Ground-state phase diagram of the Ising model on the Shastry–Sutherland lattice

The infinite Shastry–Sutherland lattice has sites (1,−2), (−2,−1), (2,1), (−1,2), repeated with periods (6,0) and (0,6), with metric R² = x² + y². Each site has a spin σ = ±1, and H = Σ J σᵢσⱼ − Σ h σᵢ, counting each pair once, with couplings labelled by symmetry class.

class | R² | example | pairs per site
1 | 8 | (4,−1) to (2,1) | 1/2
2 | 10 | (2,1) to (−1,2) | 2
9′ | 72 | (−5,−2) to (1,4) | 1

Bound the ground-state energy per site, E₀, for all real J₁, J₂, J₉′ and h.

With spatial averages M = ⟨σ⟩ and C = ⟨σᵢσⱼ⟩, the energy per site is E = −hM + (1/2)J₁C₁ + 2J₂C₂ + J₉′C₉′. An inequality that holds in every state of a small cluster can be averaged over all the cluster's symmetry images. That makes it a linear constraint on these moments in any configuration, periodic or not. Below, a, b, c, … are the values on a cluster's sites, in order, and brackets give the classes of their pairs. A star marks the image under reversal of all spins.

On the pair a (−5,−2), b (1,4) [in class 9′], L₁ = ⟨(1−a)(1−b)⟩ = 1 − 2M + C₉′ ≥ 0.
On (2,1), (−1,2) [in class 2], L₂ = ⟨(1−a)(1−b)⟩ = 1 − 2M + C₂ ≥ 0.
On (4,−1), (2,1) [in class 1], L₃ = ⟨(1−a)(1−b)⟩ = 1 − 2M + C₁ ≥ 0.
On the triangle a (2,1), b (−1,2), c (1,4) [bc in class 1; ab, ac in 2], ⟨(b+c−a)²⟩ = 3 + 2C₁ − 4C₂ ≥ 1, as the sum is odd, so L₄ = 1 + C₁ − 2C₂ ≥ 0.
On the sites of L₄, (a+b+c)² ≥ 1 gives L₅ = 1 + C₁ + 2C₂ ≥ 0.
On a (4,−1), b (2,1), c (−1,2), d (−2,5) [ab in 1; bc, cd in 2; da in 9′], one of a = b, b = c, c = d, d ≠ a must fail. Their failure rates obey (1 − C₁)/2 + 2(1 − C₂)/2 + (1 + C₉′)/2 ≥ 1, or L₆ = 2 − C₁ − 2C₂ + C₉′ ≥ 0.
On a (2,1), b (4,−1), c (−2,5), d (−1,2) [ab in 1; cd, da in 2; bc in 9′], one of a = b, b ≠ c, c ≠ d, d ≠ a must fail. Their failure rates obey (1 − C₁)/2 + (1 + C₉′)/2 + 2(1 + C₂)/2 ≥ 1, or L₇ = 2 − C₁ + 2C₂ + C₉′ ≥ 0.
On a (4,−1), b (2,1), c (−1,2), d (1,4), e (−2,5), add these lines, whose means follow the arrows:
  −(b + c + d + e) → −4M
  cd − ab → 0, in class 1
  bc + bd + ce + de → 4C₂
  ae → C₉′
Over 2⁵ states the least sum is −3, so L₈ = 3 − 4M + 4C₂ + C₉′ ≥ 0.
On the sites of L₈, add:
  −(b + c + d + e) → −4M
  ab + cd → 2C₁
  bc + bd + ce + de → 4C₂
  −ae → −C₉′
Over 2⁵ states the least sum is −3, so L₉ = 3 − 4M + 2C₁ + 4C₂ − C₉′ ≥ 0.

These and their starred images, with the obvious 1 − C₁ ≥ 0 and 1 − C₉′ ≥ 0, enclose a polytope with 14 vertices, listed here up to reversal. As E is linear, its least value at a vertex bounds E₀ from below.

vertex | k with Lₖ = 0 | M | C₁ | C₂ | C₉′ | E
I | 1, 2, 3, 4, 6 | 1 | 1 | 1 | 1 | (J₁ + 4J₂ + 2J₉′ − 2h)/2
II | 2, 3, 9 | 1/2 | 0 | 0 | 1 | (2J₉′ − h)/2
III | 2, 2*, 5, 7, 8, 8*, 9, 9* | 0 | 1 | −1 | 1 | (J₁ − 4J₂ + 2J₉′)/2
IV | 3, 3*, 4, 5, 9, 9* | 0 | −1 | 0 | 1 | (2J₉′ − J₁)/2
V | 1, 1*, 6, 7 | 0 | 1 | 0 | −1 | (J₁ − 2J₉′)/2
VI | 1, 1*, 4, 6 | 0 | 0 | 1/2 | −1 | J₂ − J₉′
VII | 1, 1*, 5, 7, 8, 8* | 0 | 0 | −1/2 | −1 | −J₂ − J₉′
VIII | 1, 1*, 3, 3*, 4, 5 | 0 | −1 | 0 | −1 | (−J₁ − 2J₉′)/2
IX | 1, 2, 7, 8 | 1/3 | 1 | −1/3 | −1/3 | (3J₁ − 4J₂ − 2J₉′ − 2h)/6
X | 1, 2, 3, 5, 8, 9 | 1/3 | −1/3 | −1/3 | −1/3 | (−J₁ − 4J₂ − 2J₉′ − 2h)/6

Periodic structures realize these:
I: σ = +1 everywhere.
II: σ = −1 only where x − y ≡ 1 mod 3 (4-site cell).
III: σ = −1 only where x ≡ 0 mod 2 (4-site cell).
IV: σ = −1 only where y ≡ 2 mod 3 (4-site cell).
V: σ = −1 only where y ≡ 1, 8, 10, 11 mod 12 (8-site cell).
VI: σ = −1 only where y ≡ 1, 2, 10, 11 mod 12 (8-site cell).
VII: σ = −1 only where y ≡ 1, 4, 8, 11 mod 12 (8-site cell).
VIII: σ = −1 only where y ≡ 0, 1 mod 4 (8-site cell).
IX: σ = −1 only where y ≡ 1, 8 mod 9 (12-site cell).
X: σ = −1 only where y ≡ 1, 5 mod 9 (12-site cell).

As all 14 are realized, the bound is always exact. A realized vertex is a ground state wherever no adjacent vertex (in brackets) is lower, for example:
VIII: J₁ + 2J₂ + 2J₉′ ≥ h (I), J₁ + 2J₂ + 2J₉′ + h ≥ 0 (I*), J₉′ ≥ 0 (IV), J₁ + 2J₂ ≥ 0 (VI), J₁ ≥ 2J₂ (VII), J₁ + 2J₉′ ≥ 2J₂ + h (X), J₁ + 2J₉′ + h ≥ 2J₂ (X*).
IX: 4J₂ + 2J₉′ ≥ h (I), 4J₉′ + h ≥ 4J₂ (III), 2J₂ + h ≥ 2J₉′ (V), 2h ≥ 3J₁ + 2J₂ + 4J₉′ (VII), J₁ ≤ 0 (X).
X: J₁ + 4J₂ + 2J₉′ ≥ h (I), J₁ + 4J₂ + 8J₉′ ≥ h (II), 2J₁ + 4J₉′ + h ≥ 4J₂ (III), 2J₂ + 4J₉′ + h ≥ J₁ (IV), J₁ + 2h ≥ 2J₂ + 4J₉′ (VII), 2J₂ + h ≥ J₁ + 2J₉′ (VIII), J₁ ≥ 0 (IX).

The last table starts from the box in which each moment has its own range, and admits the Lₖ by cluster size. It counts the region's vertices and those that a structure realizes. The searches whose results were kept took 0.04 s, with candidate clusters and inequalities already listed.

inequalities | vertices | realized | relative volume
none | 16 | 2 | 6.97
up to 2 sites | 9 | 3 | 1.74
up to 3 sites | 11 | 7 | 1.13
up to 4 sites | 16 | 12 | 1.02
up to 5 sites | 14 | 14 | 1.00